The anatomy of a DQG certificate for H₂SiSiH⁻, (8e, 7o)

The model geometry is planar Cs, with these bond lengths in Å: Si1–Si2 2.19; Si1–H1 1.55; Si2–H2 1.52; Si2–H3 1.51. Angles: H2–Si2–Si1 131°, H3–Si2–Si1 125°, H1–Si1–Si2 89°. Dihedral: H2–Si2–Si1–H1 0°. H is the Coulomb Hamiltonian of 8 electrons in the 7 natural orbitals of a ¹A′ CASSCF/def2-SVP solution, with 12 inner orbitals (10 a′, 2 a″) kept full. This finite model is defined by its integrals in double precision, and its lower bounds say nothing about the continuum.

Orbitals (Cs labels; main atomic weights):
1 (a′): on Si1; Si1 3s 58%, Si1 3p 36%
2 (a′): σ(Si2–H3); H3 1s 47%, Si2 3p 30%
3 (a′): σ(Si1–H1); H1 1s 48%, Si1 3p 37%
4 (a″): π(Si1–Si2); Si2 3p 57%, Si1 3p 42%
5 (a″): π*(Si1–Si2); Si1 3p 57%, Si2 3p 42%
6 (a′): σ*(Si1–H1); H1 1s 39%, Si1 3p 37%
7 (a′): σ*(Si2–H3); H3 1s 34%, Si2 3p 25%, Si2 3s 19%

The determinant Φ with occupations |2222000⟩ lies at −579.3588 hartree. E is H's lowest singlet eigenvalue, in millihartree (mEh) from there, and −E will be called the correlation energy. Which spin and symmetry blocks of the D, Q and G conditions carry the lower bound, and which squares hold its slack?

Energy bounds are rounded outwards (lower ones down, upper ones up). The gaps and percentages that follow come from the printed numbers, except the channels' shares in Φ and Ψ, which are rounded to add up to 100%.

⟨H⟩ is linear in the one- and two-electron density matrices (the moments), so its minimum under conditions that every state obeys is a lower bound, here certified in interval arithmetic. The minimizing moments are called the optimum. With annihilators a, occupations n = a†a and their total N, ⟨B†B⟩ ≥ 0 for any linear combination B of monomials aa (D), a†a† (Q) or a†a (G). For aaa (T1) or a†aa (T2), the three-electron terms cancel in ⟨B†B + BB†⟩ ≥ 0. T2′ is ⟨B†B + CC†⟩ ≥ 0, where C is of type a†aa and B adds single annihilators to it. The moments are spin-invariant, and obey the sum rules ⟨X(N − 8)⟩ = ⟨XS_z⟩ = 0 for X = 1 or a†a. So the 8 electrons form 10 singlet and 18 triplet pairs, and the 6 holes 6 and 9. The singlet operators are P(p,q) = (a_p↑a_q↓ + a_q↑a_p↓)/√2, P(p,p) = a_p↑a_p↓ and C(p,q) = (a†_p↑a_q↑ + a†_p↓a_q↓)/√2, and the triplets are represented by R(p,q) = a_p↑a_q↑ and M(p,q) = a†_p↑a_q↓. Each condition thus splits into a singlet and a triplet channel, which are matrices with a row for each operator.

Full CI (260 ¹A′ functions) gives a state Ψ with the leading weights |2222000⟩ 0.919, |2220200⟩ 0.052, |2202020⟩ 0.0085, |2022002⟩ 0.0048, |0222200⟩ 0.0033, |2112011⟩ 0.0017 and occupations 1.991, 1.980, 1.974, 1.890, 0.117, 0.028, 0.021. Ψ proves E ≤ −50.7094 and is numerically exact, so a lower bound's gap to that is its own slack. DQG gives E ≥ −56.09 in 0.09 s, a gap of 5.3806 mEh, or 11% of the correlation energy.

The multipliers found write H − L = Σ w B†B, with L the bound and w ≥ 0 in mEh, up to the sum rules and the spin average. So in Φ the squares add up to −L = 56.09 mEh. These are the largest, with the leading terms of each normalized B (all such details are uncertified).
block | terms of B that annihilate Φ | its other terms | w | ⟨B†B⟩ in Φ | product
G triplet A′ | 0.85 M(2,7) + 0.32 M(3,7) − 0.32 M(2,6) + … | −0.09 M(7,2) − 0.04 M(7,3) + 0.03 M(6,2) − 0.03 M(5,4) + 0.02 M(6,3) + … | 810 | 0.011 | 8.91
G singlet A′ | 0.76 C(4,5) − 0.26 C(1,6) − 0.24 C(3,7) + … | 0.20 C(5,4) − 0.18 C(2,2) + 0.11 C(4,4) + 0.07 C(1,1) − 0.06 C(7,3) + … | 127 | 0.047 | 5.97
G singlet A′ | 0.40 C(7,7) − 0.34 C(6,7) + 0.34 C(2,3) + … | 0.40 C(2,2) − 0.26 C(3,3) − 0.16 C(1,1) + 0.08 C(5,4) + … | 809 | 0.0065 | 5.26
G singlet A′ | 0.83 C(3,6) + 0.32 C(3,7) − 0.30 C(2,6) + … | 0.11 C(1,1) + 0.10 C(6,3) − 0.10 C(3,3) − 0.04 C(2,2) − 0.04 C(6,2) + … | 335 | 0.014 | 4.69
That is 44% of the sum.

In Ψ they add up to the gap, and the bound would be exact if every B annihilated Ψ. These are the largest there.
block | terms of B that annihilate Φ | its other terms | w | ⟨B†B⟩ in Ψ | product
G singlet A′ | 0.40 C(7,7) − 0.34 C(6,7) + 0.34 C(2,3) + … | 0.40 C(2,2) − 0.26 C(3,3) − 0.16 C(1,1) + 0.08 C(5,4) + … | 809 | 0.00078 | 0.631
G singlet A″ | 0.75 C(5,7) + 0.32 C(1,4) − 0.30 C(2,4) + … | none above 0.01 | 70.2 | 0.0080 | 0.562
G singlet A′ | 0.76 C(4,5) − 0.26 C(1,6) − 0.24 C(3,7) + … | 0.20 C(5,4) − 0.18 C(2,2) + 0.11 C(4,4) + 0.07 C(1,1) − 0.06 C(7,3) + … | 127 | 0.0036 | 0.457
G triplet A′ | 0.59 M(3,6) + 0.50 M(6,6) − 0.30 M(1,1) + … | −0.07 M(6,3) + 0.03 M(6,2) − 0.02 M(7,3) + 0.02 M(5,4) + … | 540 | 0.00061 | 0.329
That is 37% of the sum.

Each channel's share of those two sums, over all its squares before rounding, and the bound without it:
channel | rows | in Φ | in Ψ | E ≥ without it | factor on the gap
D singlet | 28 | 14% | 6% | −57.78 | ×1.31
D triplet | 21 | < 1% | < 1% | −56.09 | ×1.00
Q singlet | 28 | 22% | 14% | −62.15 | ×2.13
Q triplet | 21 | < 1% | 7% | −56.64 | ×1.10
G singlet | 49 | 33% | 53% | −88.0 | ×6.93
G triplet | 49 | 31% | 20% | −61.66 | ×2.04

Without the G singlet, the optimum violates G, for example on orbitals 3 [σ(Si1–H1)], 4 [π(Si1–Si2)], 5 [π*(Si1–Si2)] and 7 [σ*(Si2–H3)]. Take B₁ = a†₅↓a₄↓, B₂ = a†₄↑a₅↑ and B₃ = a†₃↑a₇↑.
rounded mean of | Ψ | optimum
B₁†B₁ = n₄↓(1−n₅↓) = n₄↓ − n₄↓n₅↓ | 0.941 | 0.901
B₂†B₂ = (1−n₄↑)n₅↑ = n₅↑ − n₄↑n₅↑ | 0.054 | 0.059
B₃†B₃ = (1−n₃↑)n₇↑ = n₇↑ − n₃↑n₇↑ | 0.002 | 0.021
B₁†B₂ = a†₄↓a₅↓a†₄↑a₅↑ = a†₄↑a†₄↓a₅↓a₅↑ | −0.224 | −0.223
B₁†B₃ = a†₄↓a₅↓a†₃↑a₇↑ = −a†₃↑a†₄↓a₇↑a₅↓ | 0.007 | 0.125
B₂†B₃ = a†₅↑a₄↑a†₃↑a₇↑ = −a†₃↑a†₅↑a₇↑a₄↑ | −0.001 | 0.003
For B = B₁ + 2B₂ − 2B₃, the last column gives ⟨B†B⟩ = 0.901 + 4×0.059 + 4×0.021 − 4×0.223 − 4×0.125 − 8×0.003 = −0.195, against 0.249 in Ψ.

Without the Q singlet, the optimum violates Q, for example on orbitals 1 [on Si1], 4 [π(Si1–Si2)] and 5 [π*(Si1–Si2)]. Take B₁ = a†₅↑a†₅↓, B₂ = a†₄↑a†₄↓ and B₃ = a†₁↑a†₁↓.
rounded mean of | Ψ | optimum
B₁†B₁ = (1−n₅↑)(1−n₅↓) = 1 − n₅↑ − n₅↓ + n₅↑n₅↓ | 0.940 | 0.919
B₂†B₂ = (1−n₄↑)(1−n₄↓) = 1 − n₄↑ − n₄↓ + n₄↑n₄↓ | 0.054 | 0.048
B₃†B₃ = (1−n₁↑)(1−n₁↓) = 1 − n₁↑ − n₁↓ + n₁↑n₁↓ | 0.004 | −0.001
B₁†B₂ = a₅↓a₅↑a†₄↑a†₄↓ = a†₄↑a†₄↓a₅↓a₅↑ | −0.224 | −0.231
B₁†B₃ = a₅↓a₅↑a†₁↑a†₁↓ = a†₁↑a†₁↓a₅↓a₅↑ | −0.056 | −0.106
B₂†B₃ = a₄↓a₄↑a†₁↑a†₁↓ = a†₁↑a†₁↓a₄↓a₄↑ | 0.013 | −0.008
The last column's −0.001 for B₃ is already impossible, and the cross terms make it worse. For B = B₁ + 2B₂ + 2B₃, ⟨B†B⟩ = 0.919 + 4×0.048 − 4×0.001 − 4×0.231 − 4×0.106 − 8×0.008 = −0.305, against 0.156 in Ψ.

Without the G triplet, the optimum violates G, for example on orbital 1 [on Si1]. For B = a†₁↑a₁↓, B†B = (1−n₁↑)n₁↓ = n₁↓ − n₁↑n₁↓ has the mean 0.001 in Ψ, but −0.003 in that optimum.

Without the D singlet, the optimum violates D, for example on orbitals 4 [π(Si1–Si2)], 5 [π*(Si1–Si2)] and 6 [σ*(Si1–H1)]. Take B₁ = a₄↓a₄↑, B₂ = a₅↓a₅↑ and B₃ = a₆↓a₆↑.
rounded mean of | Ψ | optimum
B₁†B₁ = n₄↑n₄↓ | 0.9437 | 0.9389
B₂†B₂ = n₅↑n₅↓ | 0.0571 | 0.0627
B₃†B₃ = n₆↑n₆↓ | 0.0113 | 0.0128
B₁†B₂ = a†₄↑a†₄↓a₅↓a₅↑ | −0.2243 | −0.2247
B₁†B₃ = a†₄↑a†₄↓a₆↓a₆↑ | −0.0047 | −0.0374
B₂†B₃ = a†₅↑a†₅↓a₆↓a₆↑ | 0.0025 | −0.0078
For B = B₁ + 3B₂ + 3B₃, the last column gives ⟨B†B⟩ = 0.9389 + 9×0.0627 + 9×0.0128 − 6×0.2247 − 6×0.0374 − 18×0.0078 = −0.0946, against 0.2303 in Ψ.

Without the Q triplet, the optimum violates Q, for example on orbitals 4 [π(Si1–Si2)] and 5 [π*(Si1–Si2)]. For B = a†₄↑a†₅↑, B†B = (1−n₄↑)(1−n₅↑) = 1 − n₄↑ − n₅↑ + n₄↑n₅↑ has the mean 0.0007 in Ψ, but −0.0009 in that optimum.

Dropping a single symmetry block of G gives these lower bounds, and factors on the gap.
symmetry | rows | singlet | triplet
A′ | 29 | −87.9 (×6.91) | −61.48 (×2.00)
A″ | 20 | −56.72 (×1.12) | −56.10 (×1.00)

Adding three-index channels to DQG, one at a time:
added | rows | E ≥ | gap closed | seconds
T1 doublet | 112 | −52.130 | 74% | 0.2
T1 quartet | 35 | −54.98 | 21% | 0.1
T2′ doublet | 350 | −50.7665 | 99% | 1
T2′ quartet | 147 | −51.929 | 77% | 0.2
all four | 644 | −50.7665 | 99% | 1.3